Magnetization steps of spins 1 on an open chain of 10

All 10 sites have spin s = 1. H = Σ J Sᵢ·Sⱼ over 9 bonds:
J = 1 on 1–2, 2–3, 3–4, 4–5, 5–6, 6–7, 7–8, 8–9, 9–10
Bound the lowest energy E(S) of each total spin. With M the total Sᶻ, which M are provably the ground state's in H − hM?

Bounds on E(S) are rounded outwards (lower ones down, upper ones up), and the largest ε is rounded up. Gaps, steps and percentages come from the printed numbers.

The polarized state has E(10) = 9×1 = 9. A magnon Σ uᵢS⁻ᵢ lowers this by ε if εuᵢ = Σⱼ J sⱼ(uᵢ − uⱼ). Here Σⱼ J sⱼ is 1 on {1,10} and 2 on {2…9}, which leads to ε(ε − 2)(ε² − 3ε + 1)(ε² − 5ε + 5)(ε⁴ − 8ε³ + 19ε² − 12ε + 1) = 0. The largest ε is the top root of ε⁴ − 8ε³ + 19ε² − 12ε + 1, just under 3.9022. With each spin split into 2s spins 1/2, magnons are bosons whose hard cores and SᶻSᶻ repulsion (J > 0) only raise the energy, so E(10 − k) ≥ 9 − 3.9022k, and ε is the saturation field.

For S = 1, split H − 0.2M into solvable pieces, whose minima add up to a lower bound. S(A) sums the spins on the sites A, and a ⊗ b → c gives the sizes of two spins and of their sum. M′ is a piece's own M:
  0.2 S₁·S₂ − 0.2M′ is least at 1 ⊗ 1 → 0: 0.2×(−2) − 0.2×0 = −0.4; likewise S₉·S₁₀
  0.2 S₃·S₄ − 0.2M′ is least at 1 ⊗ 1 → 0: 0.2×(−2) − 0.2×0 = −0.4; likewise S₇·S₈
  0.2 S₅·S₆ − 0.2M′ is least at 1 ⊗ 1 → 0: 0.2×(−2) − 0.2×0 = −0.4
  0.8 S₂·S(1,3) is least at 1 ⊗ 2 → 1: 0.8×(−3) = −2.4; likewise S₉·S(8,10)
  0.2 S₃·S(2,4) is least at 1 ⊗ 2 → 1: 0.2×(−3) = −0.6; likewise S₈·S(7,9)
  0.6 S₄·S(3,5) is least at 1 ⊗ 2 → 1: 0.6×(−3) = −1.8; likewise S₇·S(6,8)
  0.4 S₅·S(4,6) is least at 1 ⊗ 2 → 1: 0.4×(−3) = −1.2; likewise S₆·S(5,7)
Bonds in several pieces get their full J: 0.8 + 0.2 = 1 on 1–2, 2–3; 0.6 + 2×0.2 = 1 on 3–4; 0.6 + 0.4 = 1 on 4–5; 2×0.4 + 0.2 = 1 on 5–6 (and bonds equivalent by symmetry). The pieces' fields total 0.2 on every site. The sum is −2×0.4 − 2×0.4 − 0.4 − 2×2.4 − 2×0.6 − 2×1.8 − 2×1.2 = −14, so at M = S, E(S) ≥ −14 + 0.2S.

A moment bound minimizes ⟨H⟩ requiring only ⟨O†O⟩ ≥ 0 for spin polynomials O of a given degree (at degree 3, scalars and vectors on connected sites), and that S² acts as S(S+1) in the moments used. From degree 2 it also uses two facts about a sector's lowest state: ⟨[H, Sᵢ·Sⱼ×Sₖ]⟩ = 0, and ⟨[O, [H, O]]⟩ ≥ 0 for O = Σ c Sᵢ·Sⱼ. At S = 1 the sizes are 25 (<0.1 s), 560 (0.6 s) and 920 (1 s) moments. Certified bounds on E(S), with the pieces retuned for each S:
S | multiplets | magnons ≥ | pieces ≥ | degree 1 ≥ | degree 2 ≥ | degree 3 ≥ | trial ≤
9 | 9 | 5.097 | 5.000 | −2.637 | 4.851 | 5.089 | 5.098
8 | 45 | 1.195 | 1.000 | −5.891 | 1.167 | 1.422 | 1.476
7 | 155 | −2.707 | −3.000 | −8.754 | −2.087 | −1.848 | −1.745
6 | 405 | −6.609 | −7.000 | −11.230 | −4.927 | −4.692 | −4.551
5 | 837 | −10.511 | −9.500 | −13.322 | −7.363 | −7.131 | −6.976
4 | 1398 | −14.414 | −12.000 | −15.031 | −9.401 | −9.184 | −9.037
3 | 1890 | −18.316 | −13.250 | −16.350 | −11.036 | −10.859 | −10.717
2 | 2025 | −22.218 | −13.600 | −17.264 | −12.229 | −12.114 | −11.990
1 | 1585 | −26.120 | −13.800 | −17.784 | −12.854 | −12.794 | −12.756
0 | 603 | −30.022 | −14.000 | −18.001 | −12.978 | −12.915 | −12.894

Relative to the spectrum's width, about 9 + 12.894 = 21.894, the worst gaps to the trial energies are 78% for magnons (at S = 0), 14% for pieces (at S = 4), 35% for degree 1 (at S = 9), 1.8% for degree 2 (at S = 5) and 0.71% for degree 3 (at S = 5).

M = S is lowest wherever its trial energy − hS is below the lower bound − hS′ of every other spin S′. That proves these steps below saturation:
  M = 0 between h = 0 and −12.794 + 12.894 = 0.1
  M = 1 between h = −12.756 + 12.915 = 0.159 and −12.114 + 12.756 = 0.642
  M = 2 between h = −11.99 + 12.794 = 0.804 and −10.859 + 11.99 = 1.131
  M = 3 between h = −10.717 + 12.114 = 1.397 and −9.184 + 10.717 = 1.533
  M = 4 between h = −9.037 + 10.859 = 1.822 and −7.131 + 9.037 = 1.906
  M = 5 between h = −6.976 + 9.184 = 2.208 and −4.692 + 6.976 = 2.284
  M = 6 between h = −4.551 + 7.131 = 2.58 and −1.848 + 4.551 = 2.703
  M = 7 between h = −1.745 + 4.692 = 2.947 and 1.422 + 1.745 = 3.167
  M = 8 between h = 1.476 + 1.848 = 3.324 and 5.097 − 1.476 = 3.621
  M = 9 between h = 5.098 − 1.422 = 3.676 and 9 − 5.098 = 3.902
The widest of these, at 1/10 of the full M, spans 12% of the saturation field. The graph is bipartite, so Lieb–Mattis gives S = 0 at h = 0 without any numerics.